Density-matrix bounds for HPNNH as the N1–N2 bond stretches, (5e, 5o)

The model geometry is C1, with these bond lengths in Å: N1–N2 1.23; P–N2 1.65; N1–H1 1.03; P–H2 1.43. Angles: P–N2–N1 137°, H1–N1–N2 111°, H2–P–N2 93°. Dihedrals: P–N2–N1–H1 155°, H2–P–N2–N1 158°. From there N1–N2 is set to r = 1, 1.23, 1.5, 1.8, 2.1, 2.5 and 3.1 Å, the pieces moving rigidly. At each point H is the Coulomb Hamiltonian of 5 electrons in the 5 natural orbitals of a doublet CASSCF/cc-pVDZ solution, with 13 inner orbitals kept full. This finite model is defined by its integrals in double precision, and its lower bounds say nothing about the continuum.

Orbitals at 1.23 Å (main atomic weights):
1: σ(N1–N2); N1 2p 46%, N2 2p 42%
2: π(N1–N2); N2 2p 50%, N1 2p 46%
3: mixed; P 3p 79%, N2 2p 9%
4: π*(N1–N2); N2 2p 47%, N1 2p 46%
5: σ*(N1–N2); N1 2p 35%, N2 2p 30%, N2 2s 18%

E(r) is H's lowest doublet eigenvalue, in millihartree (mEh) from −450.692 hartree. The correlation energy will mean its depth below Φ, the high-spin determinant of these orbitals with most weight in that state. How do the lower bounds hold up along this path, and what do they prove about its shape?

Energy bounds are rounded outwards (lower ones down, upper ones up). The gaps and percentages that follow come from the printed numbers, and are rounded up where marked ≤.

⟨H⟩ is linear in the one- and two-electron density matrices (the moments), so its minimum under conditions that every state obeys is a lower bound, here certified in interval arithmetic. The minimizing moments are called the optimum. With annihilators a, occupations n = a†a and their total N, ⟨B†B⟩ ≥ 0 for any linear combination B of monomials aa (D), a†a† (Q) or a†a (G). For aaa (T1) or a†aa (T2), the three-electron terms cancel in ⟨B†B + BB†⟩ ≥ 0. With S_z = S = 1/2, the sum rules are ⟨X(N↑ − 3)⟩ = ⟨X(N↓ − 2)⟩ = ⟨XS₊⟩ = 0 for X = 1 or a†a.

Full CI gives the trial state Ψ, which is numerically exact, so the gaps below are the lower bounds' own slack.
r | natural occupations | weight of Φ | correlation energy | E ≤
1 Å | 1.99 1.97 1.00 0.03 0.01 | 0.98 | 49.0 | 70.426
1.23 Å | 1.98 1.92 1.00 0.08 0.02 | 0.95 | 76.8 | −76.650
1.5 Å | 1.95 1.83 1.00 0.17 0.05 | 0.85 | 115 | −38.214
1.8 Å | 1.85 1.83 1.00 0.17 0.15 | 0.84 | 109 | 7.242
2.1 Å | 1.82 1.53 1.00 0.47 0.18 | 0.65 | 162 | 21.656
2.5 Å | 1.81 1.21 1.00 0.79 0.19 | 0.45 | 236 | 14.485
3.1 Å | 1.81 1.07 1.00 0.93 0.19 | 0.37 | 290 | 9.879
At 2.5 Å and 3.1 Å, Φ is a poor reference. It may lie well above the Hartree–Fock determinant, which would make the relative gaps there look smaller.

Lower bounds, with each gap as a share of the correlation energy:
r | DQ | DQG | DQG+T1 | DQG+T1+T2
1 Å | −18.7 (182%) | 69.466 (2.0%) | 70.166 (0.53%) | 70.424 (≤ 0.0041%)
1.23 Å | −235.1 (206%) | −78.96 (3.0%) | −77.431 (1.0%) | −76.693 (0.056%)
1.5 Å | −312 (238%) | −43.77 (4.8%) | −39.733 (1.3%) | −38.641 (0.37%)
1.8 Å | −422 (394%) | 1.44 (5.3%) | 6.074 (1.1%) | 6.919 (0.30%)
2.1 Å | −551 (353%) | 16.59 (3.1%) | 20.880 (0.48%) | 21.467 (0.12%)
2.5 Å | −658 (285%) | 10.96 (1.5%) | 14.320 (0.070%) | 14.450 (0.015%)
3.1 Å | −744 (260%) | 6.96 (1.0%) | 9.856 (0.0079%) | 9.875 (0.0014%)
mean seconds | 0.06 | 0.1 | 0.2 | 1.2

Next is the DQG optimum, uncertified. An eigenvalue is the least value of a condition's mean square over B with coefficients of norm 1 (– if above −10⁻⁵).
r | DQG gap | largest difference from Ψ's occupations | T1 eigenvalue | T2 eigenvalue | gap closed by T1
1 Å | 0.960 | 0.0018 | −0.00064 | −0.0011 | 73%
1.23 Å | 2.31 | 0.0057 | −0.0018 | −0.0029 | 66%
1.5 Å | 5.556 | 0.011 | −0.0093 | −0.014 | 73%
1.8 Å | 5.802 | 0.012 | −0.015 | −0.022 | 80%
2.1 Å | 5.066 | 0.011 | −0.031 | −0.045 | 85%
2.5 Å | 3.525 | 0.014 | −0.036 | −0.051 | 95%
3.1 Å | 2.919 | 0.013 | −0.038 | −0.054 | 99.2%

At 1.23 Å, Ψ has the leading weights |22100⟩ 0.947, |20120⟩ 0.029, |11111⟩ 0.011 (digits are occupations of that point's natural orbitals, in order). The DQG optimum violates T1, for example on orbitals 1 [σ(N1–N2)], 2 [π(N1–N2)] and 5 [σ*(N1–N2)]. Take B₁ = a₅↑a₂↓a₁↓ and B₂ = a₅↓a₂↑a₁↓ (braces are anticommutators).
rounded mean of | Ψ | DQG
{B₁†, B₁} = n₁↓n₂↓n₅↑ + (1−n₁↓)(1−n₂↓)(1−n₅↑) = 1 − n₁↓ − n₂↓ − n₅↑ + n₁↓n₂↓ + n₁↓n₅↑ + n₂↓n₅↑ | 0.0031 | 0.0028
{B₂†, B₂} = n₁↓n₂↑n₅↓ + (1−n₁↓)(1−n₂↑)(1−n₅↓) | 0.0009 | 0.0002
{B₁†, B₂} = [n₁↓ + (1−n₁↓)]a†₂↓a†₅↑a₅↓a₂↑ = a†₂↓a†₅↑a₅↓a₂↑ | 0.0016 | 0.0018
In the last column the cross term's size exceeds the Cauchy–Schwarz limit √(0.0028×0.0002) = 0.0007. For B = B₁ − 2B₂, ⟨B†B + BB†⟩ = 0.0028 + 4×0.0002 − 4×0.0018 = −0.0036, against 0.0003 in Ψ. Alone, this 2×2 block gives E ≥ −78.94, closing 0.9% of the gap.

That optimum also violates T2, for example on orbitals 1 [σ(N1–N2)], 2 [π(N1–N2)], 4 [π*(N1–N2)] and 5 [σ*(N1–N2)]. Take B₁ = a†₅↑a₅↓a₂↓ and B₂ = a†₄↑a₅↓a₁↓.
rounded mean of | Ψ | DQG
{B₁†, B₁} = n₂↓(1−n₅↑)n₅↓ + (1−n₂↓)n₅↑(1−n₅↓) = n₅↑ − n₂↓n₅↑ + n₂↓n₅↓ − n₅↑n₅↓ | 0.0073 | 0.0072
{B₂†, B₂} = n₁↓(1−n₄↑)n₅↓ + (1−n₁↓)n₄↑(1−n₅↓) | 0.0005 | −0.0002
{B₁†, B₂} = −[n₅↓ + (1−n₅↓)]a†₂↓a†₄↑a₅↑a₁↓ = −a†₂↓a†₄↑a₅↑a₁↓ | 0.0015 | 0.0019
The last column's −0.0002 for B₂ is already impossible, and the cross term makes it worse. For B = B₁ − 3B₂, ⟨B†B + BB†⟩ = 0.0072 − 9×0.0002 − 6×0.0019 = −0.0060, against 0.0028 in Ψ. Alone, this 2×2 block gains next to nothing.

At 1.8 Å, where the DQG gap is largest in mEh, Ψ has the leading weights |22100⟩ 0.835, |20120⟩ 0.041, |11111⟩ 0.039. The DQG optimum violates T1, for example on orbitals 1 [σ(N1–N2)], 4 [π*(P–N2)] and 5 [σ*(N1–N2)]. Take B₁ = a₄↓a₄↑a₁↓ and B₂ = a₅↓a₅↑a₁↓.
rounded mean of | Ψ | DQG
{B₁†, B₁} = n₁↓n₄↑n₄↓ + (1−n₁↓)(1−n₄↑)(1−n₄↓) = 1 − n₁↓ − n₄↑ − n₄↓ + n₁↓n₄↑ + n₁↓n₄↓ + n₄↑n₄↓ | 0.0811 | 0.0857
{B₂†, B₂} = n₁↓n₅↑n₅↓ + (1−n₁↓)(1−n₅↑)(1−n₅↓) | 0.0108 | 0.0039
{B₁†, B₂} = [n₁↓ + (1−n₁↓)]a†₄↑a†₄↓a₅↓a₅↑ = a†₄↑a†₄↓a₅↓a₅↑ | 0.0242 | 0.0252
In the last column the cross term's size exceeds the Cauchy–Schwarz limit √(0.0857×0.0039) = 0.0183. For B = B₁ − 3B₂, ⟨B†B + BB†⟩ = 0.0857 + 9×0.0039 − 6×0.0252 = −0.0304, against 0.0331 in Ψ. Alone, this 2×2 block gives E ≥ 1.47, closing 0.5% of the gap.

That optimum also violates T2, for example on orbitals 2 [π(P–N2)], 4 [π*(P–N2)] and 5 [σ*(N1–N2)]. Take B₁ = a†₄↑a₅↓a₂↑ and B₂ = a†₅↑a₄↓a₂↑.
rounded mean of | Ψ | DQG
{B₁†, B₁} = n₂↑(1−n₄↑)n₅↓ + (1−n₂↑)n₄↑(1−n₅↓) = n₄↑ − n₂↑n₄↑ + n₂↑n₅↓ − n₄↑n₅↓ | 0.0772 | 0.0833
{B₂†, B₂} = n₂↑n₄↓(1−n₅↑) + (1−n₂↑)(1−n₄↓)n₅↑ | 0.0132 | 0.0059
{B₁†, B₂} = −[n₂↑ + (1−n₂↑)]a†₅↑a†₅↓a₄↓a₄↑ = −a†₅↑a†₅↓a₄↓a₄↑ | −0.0242 | −0.0252
In the last column the cross term's size exceeds the Cauchy–Schwarz limit √(0.0833×0.0059) = 0.0222. For B = B₁ + 3B₂, ⟨B†B + BB†⟩ = 0.0833 + 9×0.0059 − 6×0.0252 = −0.0148, against 0.0508 in Ψ. Alone, this 2×2 block gains next to nothing.

At 3.1 Å, Ψ has the leading weights |22100⟩ 0.369, |20120⟩ 0.303, |21110⟩ 0.219. The DQG optimum violates T1, for example on orbitals 1 [π(P–N2)], 2 [σ(N1–N2)], 4 [σ*(N1–N2)] and 5 [π*(P–N2)]. Take B₁ = a₅↓a₄↑a₁↓ and B₂ = a₅↑a₂↓a₁↓.
rounded mean of | Ψ | DQG
{B₁†, B₁} = n₁↓n₄↑n₅↓ + (1−n₁↓)(1−n₄↑)(1−n₅↓) = 1 − n₁↓ − n₄↑ − n₅↓ + n₁↓n₄↑ + n₁↓n₅↓ + n₄↑n₅↓ | 0.016 | 0.011
{B₂†, B₂} = n₁↓n₂↓n₅↑ + (1−n₁↓)(1−n₂↓)(1−n₅↑) | 0.004 | −0.002
{B₁†, B₂} = [n₁↓ + (1−n₁↓)]a†₄↑a†₅↓a₅↑a₂↓ = a†₄↑a†₅↓a₅↑a₂↓ | −0.002 | 0.015
The last column's −0.002 for B₂ is already impossible, and the cross term makes it worse. For B = B₁ − B₂, ⟨B†B + BB†⟩ = 0.011 − 0.002 − 2×0.015 = −0.021, against 0.024 in Ψ. Alone, this 2×2 block gives E ≥ 6.98, closing 0.7% of the gap.

One point's lower bound and another's upper bound enclose E(3.1 Å) − E(1.23 Å), which the trial energies put at 86.529.
conditions | at least | at most | width over that
DQG | 6.96 − (−76.650) = 83.61 | 9.879 − (−78.96) = 88.839 | 6.0%
DQG+T1 | 9.856 − (−76.650) = 86.506 | 9.879 − (−77.431) = 87.31 | 0.93%
DQG+T1+T2 | 9.875 − (−76.650) = 86.525 | 9.879 − (−76.693) = 86.572 | 0.054%
DQG proves that 1.23 Å is the lowest of these points in this orbital space, whereas DQ cannot rule out 1.5 Å, 1.8 Å, 2.1 Å, 2.5 Å or 3.1 Å.